Bounds on ground-state correlations in the t–J model on a chain with triangles and five sites per cell at n = 9/10

Spin-½ electrons move on an infinite one-dimensional lattice with sites A, B, C, D and E in each cell, and the operators c are projected so that no site is doubly occupied. Each cell's bonds, with the far end's cell offset in brackets, are of four types:
  α: A–E, E–A(1)
  β: B–D, C–D
  γ: B–E, C–E
  δ: D–E
Coordination numbers are 2 for A, B and C, 3 for D, and 5 for E.

  H = Σ_bonds [−t T_ij + J(S_i·S_j − (1/4) n_i n_j)],

with T_ij = Σ_σ (c†_iσ c_jσ + h.c.), n_i = n_i↑ + n_i↓ and S_i the spin at i. Here t = −1 and J = 0.3. There are n = 9/10 electrons per site, or 9/2 per cell, and e is the ground-state energy per site. What can be proved about ⟨n(B0) n(E0)⟩ and ⟨S(A0)·S(E0)⟩ and about other local means, in any ground state averaged over the translations and point symmetries of H? Sites are named by position, so B1 is site B of cell 1.

Bounds and proved ranges are rounded outwards (lower ends down, upper ends up). Percentages and ratios come from the printed numbers.

Averaging also over spin rotations changes none of the means bounded here. The state's expectation values (moments) have the given density, and obey four more kinds of constraint. Minimizing and maximizing a mean over all symmetric moments that do so is a semidefinite program, whose dual certifies the range.

Positivity: ⟨O†O⟩ ≥ 0 for every O on one bond, and for all linear combinations of the following. Operators are taken from windows: those of radius 0 to 3, counted in bonds, around the site E0 hold 1, 6, 8 and 16 sites. The largest supplies c_i. That of radius 2 supplies S_i; n_i; c†_i c_j; c_i c_j; ñ_i c_j; S_i c_j; S_i S_j; ñ_i c_l. Here a pair i, j is a bond; l is two bonds from i; ñ_i = n_i − 2/3. Adjoints and all spin components are included. Positivity is also imposed for all O on the sites A0 B0 C0 D0 E0. These involve 811 moments and give e ≥ −0.4480.

Energy: a ground state lies below every trial state. Uncorrelated sites, filled at random, have energy about −0.0850. A Fermi sea with one fixed spin direction on each site in a quadrupled cell (a net spin of 0.25 per site, densities that differ by up to 0.36 on equivalent sites) gives e ≤ −0.3708. Matrix-product states of bond dimension 16, 40 and 100 give e ≤ −0.4298, −0.4304 and −0.4305. So the moments' energy is held below −0.4305.

Stationarity: ⟨[H, O]⟩ = 0 for every number-conserving O. A search among O of low degree gave 31 independent equations with no new moments, raising the bound to −0.4476. Of four simple examples, the two most violated without stationarity follow. We write S_ij = ½ c†_i σ c_j + h.c. (σ being the Pauli matrices).
O = Σ_σ c†_iσ c_jσ − h.c., with i = E0, j = D0, gives after merging equivalent terms
  2⟨n(D0)⟩ − 2⟨n(E0)⟩ + 2⟨T(A0,D0)⟩ + 2⟨T(B0,D0)⟩ − 2⟨T(B0,E0)⟩ − 0.15⟨n(A0) T(D0,E0)⟩ − ⟨n(E0) T(A0,D0)⟩ + 0.6⟨S(A0)·S(D0,E0)⟩ + 4⟨S(E0)·S(A0,D0)⟩ + ⟨n(D0) T(B0,E0)⟩ − ⟨n(E0) T(B0,D0)⟩ − 4⟨S(D0)·S(B0,E0)⟩ + 4⟨S(E0)·S(B0,D0)⟩ = 0.
From the best trial state's unrounded means these terms are about 1.7661, −1.6603, 0.0760, −0.3420, 0.4089, 0.0411, −0.0378, 0.0657, −0.2980, −0.2045, 0.1709, 0.1845 and −0.1706, which cancel to four decimals. Without stationarity, the moments found at the lowest and highest ⟨n(B0) n(E0)⟩ make it 0.37 and −0.58.
O = Σ_σ c†_iσ c_jσ − h.c., with i = E1, j = A1, gives after merging equivalent terms
  2⟨n(A1)⟩ − 2⟨n(E1)⟩ + 2⟨T(A1,B1)⟩ + ⟨T(A1,D1)⟩ + ⟨T(A1,A2)⟩ − ⟨T(E0,E1)⟩ − 0.15⟨n(B1) T(A1,E1)⟩ − ⟨n(E1) T(A1,B1)⟩ + 0.6⟨S(B1)·S(A1,E1)⟩ + 4⟨S(E1)·S(A1,B1)⟩ − 0.075⟨n(D1) T(A1,E1)⟩ − 0.5⟨n(E1) T(A1,D1)⟩ + 0.3⟨S(D1)·S(A1,E1)⟩ + 2⟨S(E1)·S(A1,D1)⟩ − 0.075⟨n(A1) T(E1,A2)⟩ − 0.5⟨n(E1) T(A1,A2)⟩ + 0.3⟨S(A1)·S(E1,A2)⟩ + 2⟨S(E1)·S(A1,A2)⟩ + 0.075⟨n(E0) T(A1,E1)⟩ + 0.5⟨n(A1) T(E0,E1)⟩ − 0.3⟨S(E0)·S(A1,E1)⟩ − 2⟨S(A1)·S(E0,E1)⟩ = 0.
Without stationarity, the moments found at the lowest and highest ⟨n(B0) n(E0)⟩ make it 0.55 and −0.44.

Stability: the state is a ground state of H − μN for some chemical potential μ, so ⟨O†[H − μN, O]⟩ ≥ 0. This is imposed for linear combinations of one-site operators from the window of radius 2. Since μ is unknown, they have to conserve N. For Hermitian O it is the sum rule ⟨[O, [H, O]]⟩ ≥ 0:
  O = n(B0) gives −⟨T(B0,D0)⟩ − ⟨T(B0,E0)⟩ ≥ 0;
  O = Sᶻ(B0) gives −0.25⟨T(B0,D0)⟩ − 0.2⟨S(B0)·S(D0)⟩ − 0.25⟨T(B0,E0)⟩ − 0.2⟨S(B0)·S(E0)⟩ ≥ 0.

The table has the proved ranges as constraints are added, and then as some are weakened again.
constraints | ⟨n(B0) n(E0)⟩ | ⟨S(A0)·S(E0)⟩ | seconds
single bonds and energy | 0.532 to 0.993 | −0.750 to 0.245 | <0.1
positivity and energy | 0.667 to 0.840 | −0.420 to −0.075 | 4
+ stationarity | 0.715 to 0.789 | −0.401 to −0.085 | 4
+ stability | 0.715 to 0.789 | −0.401 to −0.085 | 4
all four, with the mean-field ceiling −0.3708 | 0.655 to 0.866 | −0.457 to 0.194 | 4
no energy ceiling | 0.602 to 1.000 | −0.477 to 0.209 | 3
no energy ceiling and no stability | 0.599 to 1.000 | −0.477 to 0.250 | 3
For ⟨n(B0) n(E0)⟩, stationarity narrows the range by 57%. With no ceiling it is 5.4 times as wide. For ⟨S(A0)·S(E0)⟩, stationarity narrows the range by 8.4%. With no ceiling it is 2.2 times as wide, and there stability cuts 5.6% of the range.

With all constraints, the proved ranges are these, beside uncertified values.
mean | bonds apart | proved range | best trial state | mean field
⟨n(A0)⟩ | 0 | 0.813 to 0.974 | 0.935 | 0.957
⟨n(D0)⟩ | 0 | 0.845 to 0.978 | 0.883 | 0.877
⟨n(E0)⟩ | 0 | 0.753 to 0.868 | 0.830 | 0.819
⟨n(B0)⟩ | 0 | 0.909 to 0.972 | 0.926 | 0.923
⟨T(B0,E0)⟩ | 1 | −0.245 to −0.134 | −0.204 | −0.235
⟨T(B0,D0)⟩ | 1 | −0.226 to 0.016 | −0.171 | −0.194
⟨T(A0,E0)⟩ | 1 | −0.399 to −0.087 | −0.176 | −0.127
⟨T(D0,E0)⟩ | 1 | −0.312 to −0.123 | −0.275 | −0.296
⟨S(A0)·S(E0)⟩ | 1 | −0.401 to −0.085 | −0.258 | −0.050
⟨S(B0)·S(D0)⟩ | 1 | −0.479 to 0.127 | −0.229 | −0.049
⟨S(B0)·S(E0)⟩ | 1 | −0.316 to 0.106 | −0.171 | −0.063
⟨S(D0)·S(E0)⟩ | 1 | −0.286 to 0.178 | 0.075 | 0.171
⟨n(B0) n(E0)⟩ | 1 | 0.715 to 0.789 | 0.756 | 0.743
⟨n(A0) n(E0)⟩ | 1 | 0.584 to 0.833 | 0.766 | 0.780
⟨n(D0) n(E0)⟩ | 1 | 0.684 to 0.760 | 0.713 | 0.697
⟨n(B0) n(D0)⟩ | 1 | 0.760 to 0.946 | 0.809 | 0.801

The sign of the spin correlation is antiferromagnetic for ⟨S(A0)·S(E0)⟩, and left open for ⟨S(B0)·S(D0)⟩, ⟨S(B0)·S(E0)⟩ and ⟨S(D0)·S(E0)⟩. The ranges prove, for instance, ⟨n(B0)⟩ > ⟨n(E0)⟩. They exclude the mean-field value of ⟨S(A0)·S(E0)⟩. The energy itself is known to 4.9% of the 0.3455 gained over the uncorrelated sites: −0.4476 ≤ e ≤ −0.4305.